Which operators carry a lower bound: one C=N bond and two lone pairs of guanidine with its C–N3 bond stretched to 1.90 Å

Guanidine (CH₅N₃, SMILES NC(N)=N, with its heavy atoms numbered from the left), with its C–N3 bond stretched from 1.38 to 1.90 Å. Bond lengths in Å: C–N4 1.27. We keep 8 electrons in 6 localized RHF/cc-pVDZ orbitals, and freeze the other 24. Filled in the mean field: 1 = σ(C–N4), 2 = sp(N4), 3 = sp(N1), 4 = π(C–N4). Empty: 5 = π*(C–N4), 6 = σ*(C–N4).

Let a_p and b_p remove an up and a down electron from orbital p, and E_pq = a_p†a_q + b_p†b_q. Then H = Σ h_pq E_pq + ½ Σ (pq|rs) (E_pq E_rs − δ_qr E_ps) is defined by these rounded integrals, with h_pq = h_qp and (pq|rs) = (qp|rs) = (rs|pq). Any others are set to zero. That can drop small repulsion integrals, apart from their mean field, which we add to h. With that and the rounding, this H is only a model of the active space. Energies are in millihartree.
h11 = −4538, h22 = −3637, h33 = −2625, h44 = −3541, h55 = −3056, h66 = −3086, h12 = −108, h13 = 5, h16 = 290, h23 = −4, h24 = −1, h26 = 121, h34 = −20, h35 = −196, h45 = 249, h56 = 1
(11|11) = 834, (11|22) = 523, (11|33) = 278, (11|44) = 582, (11|55) = 540, (11|66) = 739, (22|22) = 726, (22|33) = 205, (22|44) = 502, (22|55) = 432, (22|66) = 530, (33|33) = 650, (33|44) = 257, (33|55) = 331, (33|66) = 288, (44|44) = 529, (44|55) = 484, (44|66) = 556, (55|55) = 518, (55|66) = 544, (66|66) = 716
(12|12) = 33, (14|14) = 75, (15|15) = 26, (16|16) = 161, (24|24) = 40, (25|25) = 31, (26|26) = 35, (35|35) = 44, (45|45) = 135, (46|46) = 32, (56|56) = 42
(11|12) = −10, (11|16) = −39, (11|26) = −46, (11|35) = 59, (11|45) = −23, (22|12) = 37, (22|16) = −117, (22|26) = 12, (22|34) = −28, (22|35) = 49, (22|45) = −141, (33|12) = −16, (33|16) = 34, (33|26) = −19, (33|35) = −98, (33|45) = 52, (44|16) = −49, (44|26) = −18, (44|35) = 53, (44|45) = −59, (55|16) = 15, (55|26) = −25, (55|35) = 43, (55|45) = 20, (66|16) = −37, (66|26) = −34, (66|35) = 59, (66|45) = −22
(12|16) = −22, (12|26) = −14, (12|45) = −18, (14|24) = 22, (14|25) = −25, (14|56) = 49, (15|24) = −12, (15|46) = 27, (16|26) = −16, (16|34) = 24, (16|45) = 112, (24|25) = −33, (24|46) = −12, (24|56) = 10, (25|56) = −15, (26|45) = −19, (34|45) = 30

E₀ is the lowest energy of this finite-basis H for 8 electrons with total spin 0. ⟨H⟩ is linear in the moments γ_pq = ⟨E_pq⟩ and Γ(pq|rs) = ⟨E_pq E_rs⟩ − δ_qr γ_ps, the spin-free one- and two-electron reduced density matrices (RDMs). As H is real, we can take the state to be real, with γ_pq = γ_qp and Γ(pq|rs) = Γ(rs|pq) = Γ(qp|sr). Minimizing ⟨H⟩ over all values of the moments that meet a chosen set of necessary conditions is a semidefinite program, and gives a lower bound (the variational 2-RDM method, or bootstrap).

Our operators are the excitations E_pq, the triplet excitations M_pq = √6 b_p†a_q, the singlet pairs S_pq = b_q a_p + b_p a_q, the triplet pairs T_pq = √6 a_q a_p, the hole pairs S† and T†, and c_p = √2 a_p and c†. The square roots only clear fractions. Averaging a state over all directions of its spin leaves γ and Γ unchanged, so we always do so, for trial states too. Then γ and Γ determine the averages of our operators' products. Normal ordering gives
⟨E_pq†E_rs⟩ = δ_pr γ_qs + Γ(qp|rs)
⟨M_pq†M_rs⟩ = 3δ_pr γ_qs − Γ(qp|rs) − 2Γ(qs|rp)
⟨S_pq†S_rs⟩ = Γ(pr|qs) + Γ(ps|qr)
⟨T_pq†T_rs⟩ = Γ(pr|qs) − Γ(ps|qr)
For holes, add 2δ_pq w_rs + 2δ_rs w_pq − δ_ps w_rq − δ_rq w_ps to each Γ(pq|rs), where w = δ − γ.

The N-representability conditions that we impose are:
- Sum rules, two for the number of electrons and one for the total spin: Σ γ_pp = 8, Σ_r Γ(pq|rr) = 7γ_pq and Σ_r Γ(pr|rq) = −2γ_pq.
- Box bounds: 0 ≤ γ_pp ≤ 2, 0 ≤ Γ(pp|qq) ≤ 4, and any other γ is within ±1 and Γ within ±2.
- ⟨A†A⟩ ≥ 0 for each single operator A above.
- The square O†O has ⟨O†O⟩ ≥ 0 for every real combination O of the operators in a chosen basis, so that their moment matrix ⟨A†B⟩ is positive semidefinite. It has a block for each type of operator, and the constant 1 counts as type E. Complete blocks give the P (S, T), Q (S†, T†) and G (E, M) conditions.

This H is small enough to diagonalize, so we do that first. To make a trial state, we take the main kets of the exact lowest state, and optimize and round their amplitudes. This trial state, which we don't normalize, gives an upper bound. In its kets, pq creates the singlet pair a_p†b_q† + a_q†b_p†, and pp creates a_p†b_p†.
ψ = 500|11 22 33 44⟩ − 75|11 22 33 55⟩ − 26|22 33 44 66⟩ + 17|11 22 33 45⟩ − 15|11 22 44 55⟩ − 15|16 22 33 45⟩ − 12|11 33 44 55⟩ + 11|14 22 33 56⟩ − 9|11 22 34 55⟩ − 8|11 22 33 66⟩ − 7|11 33 44 66⟩ + 6|11 26 33 45⟩ + 6|22 33 55 66⟩ − 5|22 33 44 55⟩ − 4|12 33 44 66⟩ + 4|16 22 33 55⟩ − 3|12 33 44 55⟩ − 3|16 22 33 44⟩ + 2|16 33 44 55⟩ + |16 22 34 55⟩
Its energy is U ≈ −16902.043, and its correlation energy, counted from its first ket, is 51. The orbitals hold 1.99, 2.00, 2.00, 1.94, 0.06 and 0.02 electrons, each rounded separately. By the gap we mean U minus the lower bound, and by a gain or loss a rise or fall of the lower bound. We also use E₀ to judge our progress and decide when to stop.

We start with all 157 operators in the basis. The bound is then −16903.729, and the gap is 1.686. Adding the T1 and T2 conditions as well, ⟨O†O + OO†⟩ ≥ 0 for every cubic O, would leave 0.228. The question is which of our operators the bound needs, if we let the gap grow to a limit of about 9.0. Choices are made before rounding, and ties or very near ties are broken arbitrarily. Gains, losses and computed bounds follow from the rounded gaps, so a very small gain or loss shows as zero. Moments, matrix entries, weights and other diagnostics are each rounded from unrounded values, so they can disagree in the last digits, or show as zero when small. Numbers are computed in floating point unless they are called proved. Proved bounds are rounded outwards, and the windows between them come from the printed numbers, as do percentages. By the minimizer we mean the optimal moments, taken near their analytic centre if they aren't unique.

Leaving aside the smallest blocks:
block | operators | gap without it | gap with no other block
E | 37 | 88.7 | 47.8
M | 36 | 3.67 | 380
S | 21 | 2.650 | 3997
S† | 21 | 6.79 | 3345
T | 15 | 1.686 | 8443
T† | 15 | 2.658 | 8125

The dual solution is a certificate: it writes ⟨H⟩ as the bound plus nonnegative terms, such as weighted squares. A term's slack is its value in ψ, so the slacks add up to the gap and show where the bound, or ψ, falls short. In a tight certificate, an operator's square can therefore have a large weight only if the operator nearly annihilates ψ. A certificate's split into squares isn't unique, so squares that we quote in different places can come from different splits.

These are some of the certificate's main squares:
weight | operator | slack
629 | E16 + 0.23 E45 + 0.19 E33 − 0.76 + … | 0.30
170 | E45 + 0.18 E35 + 0.15 E54 − 0.35 + … | 0.28
167 | E56 + 0.56 E41 − 0.22 E14 + 0.22 E31 + … | 0.14
72 | E14 + 0.57 E24 + 0.47 E65 − 0.29 E25 + … | 0.10
69 | S66 + 0.36 S55 + 0.07 S44 + 0.06 S11 + … | 0.05
66 | S11† − 0.47 S26† + 0.42 S44† − 0.17 S16† + … | 0.03
62 | E11 + 0.85 E66 + 0.68 E21 − 1.65 + … | 0.12
61 | M16 + 0.69 M45 − 0.33 M55 − 0.29 M66 + … | 0.04
26 | M11 + 0.92 M44 + 0.87 M66 + 0.86 M55 + … | 0.02
Since E16 puts an electron into the nearly full σ(C–N4), it nearly annihilates ψ, and its square averages to only 0.019 there.
To see why E45 and E54 go together, note that E45|11 22 33 55⟩ = E54|11 22 33 44⟩. These kets have amplitudes −75 and 500 in ψ, so they cancel in E45 + 0.15 E54. Its square averages to 0.020 in ψ, against 0.063 for E45 alone.
Since E56 takes an electron from the nearly empty σ*(C–N4), it nearly annihilates ψ, and its square averages to only 0.017 there.

We first remove the whole of blocks T, c and c†, which leaves a gap of 1.686. We then try removing each operator in turn, and drop E22, E23, E32, E63, M13, M14, M15, M23, M24, M31, M32, M33, M36, M41, M42, M56, M63, M65, S13, S14, S15, S16, S23, S24, S25, S26, S35, S36, S46, S56, S23†, S36†, T13†, T26†, T34†, T36† and T46†, which add little. That leaves a gap of 1.727. From here we remove one operator at a time. Removing an operator is like adding an infinite ε to its diagonal entry in the moment matrix. As ε grows, the bound falls at the rate Z, the operator's diagonal entry in the certificate's Gram matrix. But Z shrinks as other operators take over, at first over the range r = −Z/(dZ/dε). So Zr is a rough guide to the loss. It is usually too low, and far too low if the others can't take over fully. One extra solve gives Z and r for every operator, from the interior-point solver's Hessian on the central path at a barrier weight of gap/200. The first time, we try every removal by solving again. After that we try the four with the least Zr, five at random, and those that lost least when last tried. We take the one that loses least, and the tables show it with a random sample of the others that we tried.

Next we remove these, with the gap after each: M46 → 1.735; M64 → 1.736; M52 → 1.736; M51 → 1.736; M25 → 1.737; S45 → 1.746; E13 → 1.755; M44 → 1.763; T56† → 1.777; M43 → 1.790; M34 → 1.804; S13† → 1.820; S33 → 1.843.

With 80 operators left, the gap is 1.843. We try 12 removals, and show 6.
operator | Z | r | Zr | loss
E24 | 34 | 0.0021 | 0.071 | 0.160
E26 | 124 | 0.0045 | 0.56 | 2.29
E42 | 3.0 | 0.032 | 0.10 | 0.233
M21 | 4.9 | 0.0032 | 0.016 | 0.024
M35 | 85 | 0.0050 | 0.43 | 0.375
S34 | 0.015 | 1.9 | 0.029 | 0.046
We remove M21, which moves an electron from σ(C–N4) to sp(N4) and flips its spin.
The new minimizer has Γ(15|32) = −0.022 (0.000 in ψ; coefficient 0 in ⟨H⟩), γ11 = 1.985, γ55 = 0.062, Γ(11|22) = 3.966, Γ(12|21) = −1.983, Γ(12|35) = 0, Γ(33|55) = 0.119 and Γ(35|53) = −0.060. For O = M21 − M35,
⟨O†O⟩ = [3γ11 − 2Γ(11|22) − Γ(12|21)] + [3γ55 − 2Γ(33|55) − Γ(35|53)] + 2[Γ(12|35) + 2Γ(15|32)] = 0.006 + 0.008 − 0.088 = −0.074, against 0.013 in ψ.

Next we remove M12, which leaves a gap of 1.897.

With 78 operators left, the gap is 1.897. We try 9 removals, and show 8.
operator | Z | r | Zr | loss
E15 | 83 | 0.012 | 1.0 | 1.31
E34 | 18 | 0.0017 | 0.031 | 10.83
M16 | 93 | 0.011 | 1.0 | 1.78
M62 | 0.0093 | 3.1 | 0.029 | 0.045
S34 | 0.016 | 1.9 | 0.030 | 0.041
S35† | 117 | 0.00094 | 0.11 | 0.839
T12† | 3.2 | 0.0037 | 0.012 | 0.033
T35† | 84 | 0.00028 | 0.024 | 0.332
We remove T12†, which puts a triplet pair into σ(C–N4) and sp(N4).
The new minimizer has γ55 = 0.063 (0.059 in ψ) and Γ(14|25) = 0.003 (0.000 in ψ; coefficient −50 in ⟨H⟩, counting every term with this moment). For A = T12† and B = T45†,
⟨A†A⟩ = 6 − 3γ11 − 3γ22 + Γ(11|22) − Γ(12|21) = 0.003
⟨A†B⟩ = Γ(14|25) − Γ(15|24) = 0.0067, ⟨B†B⟩ = 6 − 3γ44 − 3γ55 + Γ(44|55) − Γ(45|54) = 0.003
So O = A − B has ⟨O†O⟩ = −0.0074, against 0.0044 in ψ.

With 77 operators left, the gap is 1.930. We try 9 removals, and show 5.
operator | Z | r | Zr | loss
E34 | 17 | 0.0016 | 0.027 | 10.88
E61 | 4.6 | 1.8 | 8.3 | 15.83
M62 | 0.0093 | 3.2 | 0.030 | 0.048
S34 | 0.016 | 1.9 | 0.030 | 0.042
T45† | 58 | 0.015 | 0.87 | 1.045
We remove S34, which takes a singlet pair from sp(N1) and π(C–N4).

With 76 operators left, the gap is 1.972. We try 9 removals, and show 7.
operator | Z | r | Zr | loss
E35 | 58 | 0.00060 | 0.035 | 0.614
M22 | 5.9 | 0.0031 | 0.018 | 0.046
M26 | 7.7 | 0.0040 | 0.031 | 0.047
M54 | 0.87 | 1.6 | 1.4 | 2.02
M62 | 0.0093 | 3.2 | 0.030 | 0.046
M66 | 5.4 | 0.0071 | 0.038 | 0.100
S16† | 11 | 0.0070 | 0.077 | 0.117
We remove M62, which moves an electron from sp(N4) to σ*(C–N4) and flips its spin.

Next we remove M26, which leaves a gap of 2.050.

With 74 operators left, the gap is 2.050. We try 11 removals, and show 6.
operator | Z | r | Zr | loss
E34 | 21 | 0.0016 | 0.034 | 10.99
E36 | 62 | 0.0010 | 0.062 | 0.108
E44 | 10 | 0.0044 | 0.044 | 0.053
E46 | 187 | 0.018 | 3.4 | 1.79
M66 | 4.9 | 0.0065 | 0.032 | 0.087
S15† | 5.7 | 0.0038 | 0.022 | 0.029
We remove S15†, which puts a singlet pair into σ(C–N4) and π*(C–N4).
The new minimizer has Γ(13|53) = −0.0018 (0.0000 in ψ; coefficient 0 in ⟨H⟩) and γ55 = 0.063 (0.059 in ψ). For A = S33†, B = S15† and C = S55†,
⟨A†A⟩ = 4 − 4γ33 + 2Γ(33|33) = 0.0042
⟨A†B⟩ = 2Γ(13|53) = −0.0037, ⟨B†B⟩ = 2 − γ11 − γ55 + Γ(11|55) + Γ(15|51) = 0.0031
⟨A†C⟩ = 2Γ(35|35) = −0.127, ⟨B†C⟩ = −2γ15 + 2Γ(15|55) = 0.00, ⟨C†C⟩ = 4 − 4γ55 + 2Γ(55|55) = 3.85
So O = A + 0.7B + 0.03C has ⟨O†O⟩ = −0.0036, against 0.0027 in ψ.

With 73 operators left, the gap is 2.079. We try 11 removals, and show 7.
operator | Z | r | Zr | loss
E45 | 197 | 0.15 | 30 | 59.1
E55 | 26 | 0.0080 | 0.21 | 0.681
E65 | 18 | 0.021 | 0.38 | 2.21
M11 | 2.5 | 0.014 | 0.035 | 0.125
M22 | 5.6 | 0.0032 | 0.018 | 0.049
M66 | 4.2 | 0.0069 | 0.029 | 0.077
T35† | 89 | 0.00042 | 0.037 | 0.324
We remove M22, which flips the spin in sp(N4). That makes the constant matter more: its loss rises from 0.243 to 0.352.
The new minimizer has Γ(23|52) = 0.003 (−0.001 in ψ; coefficient 0 in ⟨H⟩) and Γ(33|55) = 0.120 (0.113 in ψ). For A = M22, B = M35 and C = M53,
⟨A†A⟩ = 3γ22 − 3Γ(22|22) = 0.0009
⟨A†B⟩ = −Γ(22|35) − 2Γ(23|52) = −0.0034, ⟨B†B⟩ = 3γ55 − 2Γ(33|55) − Γ(35|53) = 0.0086
⟨A†C⟩ = −Γ(22|35) − 2Γ(23|52) = −0.003, ⟨B†C⟩ = −3Γ(35|35) = 0.190, ⟨C†C⟩ = 3γ33 − 2Γ(33|55) − Γ(35|53) = 5.81
So O = A + 0.8B − 0.03C has ⟨O†O⟩ = −0.0027, against 0.0037 in ψ.

Next we remove these, with the gap after each: S34† → 2.171; M66 → 2.211; M11 → 2.258.

With 69 operators left, the gap is 2.258. We try 11 removals, and show 7.
operator | Z | r | Zr | loss
M35 | 65 | 0.0049 | 0.32 | 0.305
M45 | 22 | 0.030 | 0.66 | 2.29
S12 | 0.042 | 1.4 | 0.059 | 0.088
S35† | 104 | 0.0013 | 0.14 | 0.86
S46† | 1.0 | 0.040 | 0.040 | 0.062
T23† | 53 | 0.00067 | 0.036 | 0.060
T35† | 78 | 0.00038 | 0.030 | 0.213
We remove T23†, which puts a triplet pair into sp(N4) and sp(N1). That makes the constant matter more: its loss rises from 2.79 to 60.2.
The new minimizer has Γ(22|34) = 0.019 (0.013 in ψ; coefficient −56 in ⟨H⟩) and Γ(23|42) = −0.010 (−0.006 in ψ; coefficient 0 in ⟨H⟩). For A = T23† and B = T24†,
⟨A†A⟩ = 6 − 3γ22 − 3γ33 + Γ(22|33) − Γ(23|32) = 0
⟨A†B⟩ = −3γ34 + Γ(22|34) − Γ(23|42) = 0.0047, ⟨B†B⟩ = 6 − 3γ22 − 3γ44 + Γ(22|44) − Γ(24|42) = 0.002
So O = A − 0.8B has ⟨O†O⟩ = −0.0062, against 0.00053 in ψ.

Next we remove these, with the gap after each: E31 → 2.347; S12 → 2.429.

With 66 operators left, the gap is 2.429. We try 11 removals, and show 6.
operator | Z | r | Zr | loss
E26 | 134 | 0.0075 | 1.0 | 4.59
E35 | 54 | 0.0010 | 0.054 | 2.14
E36 | 54 | 0.0011 | 0.059 | 0.039
M35 | 68 | 0.0059 | 0.40 | 0.300
M55 | 1.4 | 0.021 | 0.029 | 0.110
S46† | 1.3 | 0.042 | 0.055 | 0.098
We remove E36, which moves an electron from σ*(C–N4) to sp(N1).
The new minimizer has Γ(16|63) = 0.018 (0.000 in ψ; coefficient 0 in ⟨H⟩), γ55 = 0.06, γ66 = 0.017, Γ(16|54) = 0.034, Γ(16|61) = 0.004, Γ(36|54) = −0.007, Γ(36|63) = −0.017 and Γ(45|54) = 0.00. For O = E36 − 0.8 E16 + 0.4 E45,
⟨O†O⟩ = [γ66 + Γ(36|63)] + 0.64[γ66 + Γ(16|61)] + 0.16[γ55 + Γ(45|54)] − 1.6Γ(16|63) + 0.8Γ(36|54) − 0.64Γ(16|54) = 0.000 + 0.013 + 0.010 − 0.029 − 0.006 − 0.022 = −0.034, against 0.0021 in ψ.

Next we remove S46†, which leaves a gap of 2.552.

With 64 operators left, the gap is 2.552. We try 10 removals, and show 8.
operator | Z | r | Zr | loss
E12 | 12 | 0.0056 | 0.067 | 0.086
E14 | 99 | 0.011 | 1.1 | 8.37
E21 | 29 | 0.0022 | 0.064 | 0.101
E34 | 65 | 0.0062 | 0.40 | 22.00
E53 | 0.11 | 0.59 | 0.065 | 0.326
M35 | 66 | 0.0065 | 0.43 | 0.289
M55 | 1.4 | 0.022 | 0.031 | 0.116
S55† | 1.3 | 1.3 | 1.7 | 5.40
We remove E12, which moves an electron from sp(N4) to σ(C–N4).
The new minimizer has Γ(12|53) = 0.009 (0.000 in ψ; coefficient 0 in ⟨H⟩) and Γ(35|53) = −0.062 (−0.057 in ψ; coefficient 44 in ⟨H⟩). For A = E35, B = E12 and C = E53,
⟨A†A⟩ = γ55 + Γ(35|53) = 0.0032
⟨A†B⟩ = Γ(12|53) = 0.0085, ⟨B†B⟩ = γ22 + Γ(12|21) = 0.013
⟨A†C⟩ = Γ(35|35) = −0.066, ⟨B†C⟩ = Γ(12|35) = 0.00, ⟨C†C⟩ = γ33 + Γ(35|53) = 1.94
So O = A − 0.5B + 0.03C has ⟨O†O⟩ = −0.0043, against 0.0042 in ψ.

Next we remove these, with the gap after each: E21 → 2.727; M55 → 2.827; E52 → 3.02; M53 → 3.21; M35 → 3.22; E51 → 3.52.

With 57 operators left, the gap is 3.52. We try 12 removals, and show 8.
operator | Z | r | Zr | loss
E11 | 41 | 0.0052 | 0.21 | 152.1
E33 | 51 | 0.011 | 0.56 | 659
E55 | 32 | 0.026 | 0.83 | 471
E66 | 39 | 0.0066 | 0.26 | 185.3
S22 | 0.11 | 2.5 | 0.28 | 0.42
S25† | 38 | 0.0080 | 0.30 | 0.36
S56† | 0.34 | 0.70 | 0.24 | 0.69
T35† | 98 | 0.0015 | 0.15 | 1.00
We remove S25†, which puts a singlet pair into sp(N4) and π*(C–N4).
The new minimizer has Γ(23|55) = 0.11 (0.00 in ψ; coefficient 0 in ⟨H⟩). For A = S25† and B = S35†,
⟨A†A⟩ = 2 − γ22 − γ55 + Γ(22|55) + Γ(25|52) = 0
⟨A†B⟩ = −γ23 + Γ(23|55) + Γ(25|53) = 0.08, ⟨B†B⟩ = 2 − γ33 − γ55 + Γ(33|55) + Γ(35|53) = 0.00
So O = A − B has ⟨O†O⟩ = −0.16, against 0.001 in ψ.

Next we remove these, with the gap after each: E53 → 4.37; T35† → 4.86; S22 → 5.41; S56† → 6.16; E64 → 6.51; S11 → 7.51; S55 → 8.53.

Every removal that we try now would take the gap past our limit, so we stop. A check of all the removals shows that we missed that of S44, which would leave it at 8.99. We end with these 49 operators, for which the bound is −16910.57 and the gap is 8.53:
Block E: all but E12, E13, E21, E22, E23, E31, E32, E36, E51, E52, E53, E63 and E64
Block M: M16, M45, M54, M61
Block S: S44, S66
Block S†: all but S13†, S15†, S23†, S25†, S34†, S36†, S46† and S56†
Block T†: T14†, T15†, T16†, T24†, T25†, T45†

Losses don't add. Two operators that can stand in for each other lose more together than the sum, and two that need each other lose less. We try a random 40 of the 754 pairs that share an orbital or a block. These are the three that lose most relative to the sum, the two that lose least, and two more at random:
A | B | without A | without B | without both
E14 | E33 | 297 | 662 | 967
E35 | S33† | 64.0 | 88.6 | 870
E42 | S44† | 57.0 | 6.72 | 143.1
E44 | E55 | 343 | 497 | 652
E54 | E61 | 96.3 | 16.33 | 401
S33† | S55† | 88.6 | 200.0 | 202.9
T15† | T16† | 136.7 | 0.58 | 137.1

The sum-of-squares certificate for the conditions that we chose, rounded to rational numbers and verified in exact arithmetic, proves E₀ ≥ −16910.58. These are some of its main squares:
weight | operator | slack
615 | E16 + 0.24 E45 + 0.2 E33 − 0.79 + … | 0.5
142 | E34 − 0.29 E43 − 0.27 E33 − 0.29 + … | 0.3
139 | E56 + 0.57 E41 − 0.19 E14 − 0.1 E42 + … | 0.9
115 | M16 + 0.36 M45 − 0.09 M54 − 0.07 M61 | 0.3
113 | S22† + 0.25 S44† + 0.23 S12† − 0.23 S45† + … | 0.6
34 | S44† + 0.78 S11† − 0.52 S45† − 0.24 S16† + … | 0.4
Note that M16|22 33 44 66⟩ = −M61|11 22 33 44⟩. These kets have amplitudes −26 and 500 in ψ, so they cancel in M16 − 0.052 M61. Its square averages to 0.0033 in ψ, against 0.020 for M16 alone.

With the trial state, we have proved −16910.58 ≤ E₀ ≤ −16902.04, a window of 8.54, or 17% of ψ's correlation energy. Our earlier diagonalization gave E₀ ≈ −16902.24, so the lower bound is off by 8.34 and the upper by 0.20.